A two-dimensional donor in a disc with a magnetic field, a flux line and a Robin wall: Temple and Lehmann bounds

In effective atomic units, H = ½(−i∇ + A)² − 1/r acts in the 2D continuum region r < 1, with ∂ψ/∂r = −2ψ at r = 1. The vector potential A_φ = 4r + 0.5/r describes a uniform field B = 8 and a line of 0.5 flux quanta at the centre. States go as e^(imφ). The wave function is regular at r = 0. Enclose E, the lowest level with m = 1. Levels are counted within that sector.

Bounds, including intermediate ones, are rounded outwards (lower ones down, upper ones up). Gaps and percentages come from the printed numbers.

If E < ρ ≤ E₂, the second level, then (H − E)(H − ρ) ≥ 0. That gives Temple's E ≥ ⟨H⟩ − variance/(ρ − ⟨H⟩) whenever ⟨H⟩ < ρ. Here ½(m/r + A_φ)² = 1.125/r² + 6 + 8r², so the kinetic energy has angular momentum 3/2. A polynomial with one node whose local energy Hψ/ψ is proved to exceed 27.4 shows that E₂ does too. Rounding down, take ρ = 27.

Put r = x and write the radial function as r^(3/2) f(x). On 0 < x < 1,
  Hf = [−x f″ − 4f′ − (2 − 12x − 16x³)f]/(2x).
The measure is x⁴ dx, and f needs f′(1) = −(7/2)f(1). The first three basis functions are
  f₁ = 9 − 7x,  Hf₁ = 5/x + 61 − 42x + 72x² − 56x³
  f₂ = 11x − 9x²,  Hf₂ = −22/x + 34 + 75x − 54x² + 88x³ − 72x⁴
  f₃ = 13x² − 11x³,  Hf₃ = −65 + 86x + 89x² − 66x³ + 104x⁴ − 88x⁵
i, j | ⟨fᵢ, fⱼ⟩ | ⟨fᵢ, Hfⱼ⟩ | ⟨Hfᵢ, Hfⱼ⟩
1, 1 | 11/5 | 40333/1260 | 370561/770
1, 2 | 101/56 | 34159/1260 | 4760/11
2, 2 | 43/28 | 679579/27720 | 4322673/10010
1, 3 | 383/252 | 3943/168 | 71129099/180180
2, 3 | 479/360 | 205267/9240 | 151744063/360360
3, 3 | 53/45 | 7516793/360360 | 19544522/45045

Alone, f₁ has ⟨H⟩ = 40333/2772 ≈ 14.550 and variance 7.042. Subtracting 7.042/12.45 ≈ 0.566 gives E ≥ 13.984.
The 2×2 secular equation ε² − 42.1853ε + 396.100 ≈ 0 has roots 14.107 and 28.079 (rounded up), so E ≤ 14.107. Lehmann's vector, which maximizes the Temple bound, is near
  f = 2f₁ − f₂ = 18 − 25x + 9x²,
  Hf = 32/x + 88 − 159x + 198x² − 200x³ + 72x⁴,
with ⟨H⟩ = 1222891/86526 ≈ 14.13322 and variance 0.77521. Subtracting 0.77521/12.867 ≈ 0.06025 gives E ≥ 14.0729.
The 3×3 secular equation ε³ − 95.3864ε² + 2630.38ε − 20929.5 ≈ 0 has roots 14.104, 27.692 and 53.592 (rounded up), so E ≤ 14.104. Lehmann's vector is near
  f = 3f₁ − f₃ = 27 − 21x − 13x² + 11x³,
  Hf = 15/x + 248 − 212x + 127x² − 102x³ − 104x⁴ + 88x⁵,
with ⟨H⟩ ≈ 14.1778 and variance 1.079. Subtracting 1.079/12.82 ≈ 0.0842 gives E ≥ 14.0936.

More polynomials close the gap, which is given relative to Δ = E₂ − E ≈ 13.3:
functions | Ritz upper | Temple with Ritz's vector | Lehmann lower | gap/Δ | seconds
1 | 14.56 | 13.98 | 13.98 | 0.044 | 0.001
2 | 14.107 | 14.072 | 14.074 | 0.0025 | 0.002
3 | 14.1031 | 14.0794 | 14.0943 | 6.6e-4 | 0.004
4 | 14.09955 | 14.09934 | 14.09940 | 1.1e-5 | 0.004
6 | 14.0995362 | 14.0995337 | 14.0995342 | 1.5e-7 | 0.007
8 | 14.0995360415 | 14.0995360315 | 14.0995360344 | 5.3e-10 | 0.01

At ρ = 27, raising the lower bound from 14.0943 to 14.0995360344 closes 60% of the 3-function gap.

The sector's lowest level of H + g/r is concave in g, with slope ⟨1/r⟩. Local-energy bounds put it above 14.26361 at g = 0.1, above 13.93491 at g = −0.1 and below 14.09954 at g = 0. The two chords give 1.6407 ≤ ⟨1/r⟩ ≤ 1.6463.